3 particles with the screened vortex repulsion K₀(2r) in a periodic 2D cell

3 identical classical particles lie in a periodic cell of area 3, which is a 1 : √2 rectangle. They and their images interact by v(r) = K₀(2r). Enclose e₀, the least value of the energy per particle e.

Bounds, including those on the frustration, are rounded outwards (lower ones down, upper ones up). Gaps come from the printed bounds.

The edges are 1.456, 2.06, and the wave exp(2πik·x) with indices (n₁ n₂) has k² = q/4.243, where q = 2n₁² + n₂². Take Ewald's split v = s + w with s = ∫ exp(−τr²) exp(−1/τ) dτ/(2τ) over τ > π, and let a hat denote the Fourier transform. Then e = b + ½ Σ s(r) + ½ Σ m ŵ(k). The first sum is over a particle's partners and images, averaged over particles, and the second over k ≠ 0, with m = |Σ exp(2πik·x)|²/9. The constant is b = [ŵ(0) − w(0)]/2 = 0.35573. Both sums are nonnegative, so e₀ ≥ 0.3557.

A Bravais lattice fits if its reciprocal basis has integer indices with determinant ±3. The best found are:
basis | q | first three r (partners) | ½ Σ s | ½ Σ m ŵ | e, at most
(1 1) (1 −2) | 3, 6 | 0.841 (2), 1.189 (2), 1.456 (4) | 0.01509 | 0.01657 | 0.3874
(1 0) (0 3) | 2, 9 | 0.687 (2), 1.373 (2), 1.456 (2) | 0.0411 | 0.0462 | 0.4431
(0 1) (3 0) | 1, 18 | 0.485 (2), 0.971 (2), 1.456 (2) | 0.147 | 0.170 | 0.673
None of 303 numerical descents beats the first.

Following Delsarte and Yudin, move a function g(x) = Σ g_k cos(2πk·x)/3 from the first sum to the second. Both stay nonnegative if g lies below s summed over images and g_k ≥ −ŵ(k), and the bound rises by [g₀ − g(0)]/2. Linear programs find g, and Taylor bounds on boxes prove the inequality. Gaps are relative to the 0.0317 between b and the upper bound. Unused waves have g_k = 0, so their ½ Σ m ŵ is dropped, which is listed for the best trial on the same scale. The relaxed (dual) optimum can give an unused wave an impossible m ≤ −0.002, and the first with k² < 5.5 is named.
q up to | waves | lower bound | gap | dropped | violated | seconds
1 | 2 | 0.3641 | 74% | 52% | m(1 0) = −0.33 | 0.1
2 | 4 | 0.3660 | 68% | 52% | m(1 3) = −0.25 | 0.05
4 | 10 | 0.3770 | 33% | 3.3% | m(1 3) = −0.26 | 0.09
9 | 22 | 0.3788 | 27% | under 0.1% | m(1 3) = −0.26 | 0.05
12 | 30 | 0.3796 | 25% | under 0.1% | m(3 0) = −0.14 | 0.2
19 | 46 | no gain | – | under 0.1% | – | 0.06
So 0.3796 ≤ e₀ ≤ 0.3874.

Some waves of the best certificate, with m averaged over those related by symmetry (uncertified; 0 means zero within the solvers' tolerance):
indices | number | q | k | ŵ | ŵ + g_k | m, relaxed | m, trial
(0 1) | 2 | 1 | 0.485 | 0.164 | 0.155 | 0 | 0
(1 0) | 2 | 2 | 0.687 | 0.0460 | 0.0241 | 0 | 0
(1 1) | 4 | 3 | 0.841 | 0.0155 | 0 | 0.33 | 0.50
(0 2) | 2 | 4 | 0.971 | 0.00573 | 0 | 0.20 | 0
(1 2) | 4 | 6 | 1.189 | 0.000898 | 0 | 0.80 | 0.50
(2 0) | 2 | 8 | 1.373 | 0.000156 | 0 | 0.80 | 0
(0 3) | 2 | 9 | 1.456 | 6.64×10⁻⁵ | 0 | 0.33 | 1
(2 1) | 4 | 9 | 1.456 | 6.64×10⁻⁵ | 0 | 0.20 | 0.50
(1 3) | 4 | 11 | 1.610 | 1.25×10⁻⁵ | 0.0019 | 0 | 0
Over all waves, and from unrounded values, the trial's ½ Σ (ŵ + g_k) m is 1% of the gap, and its pairs' s − g is the rest.

The infinite triangular crystal has e = 0.36994. This cell provably frustrates it, by between 0.0096 and 0.018 per particle.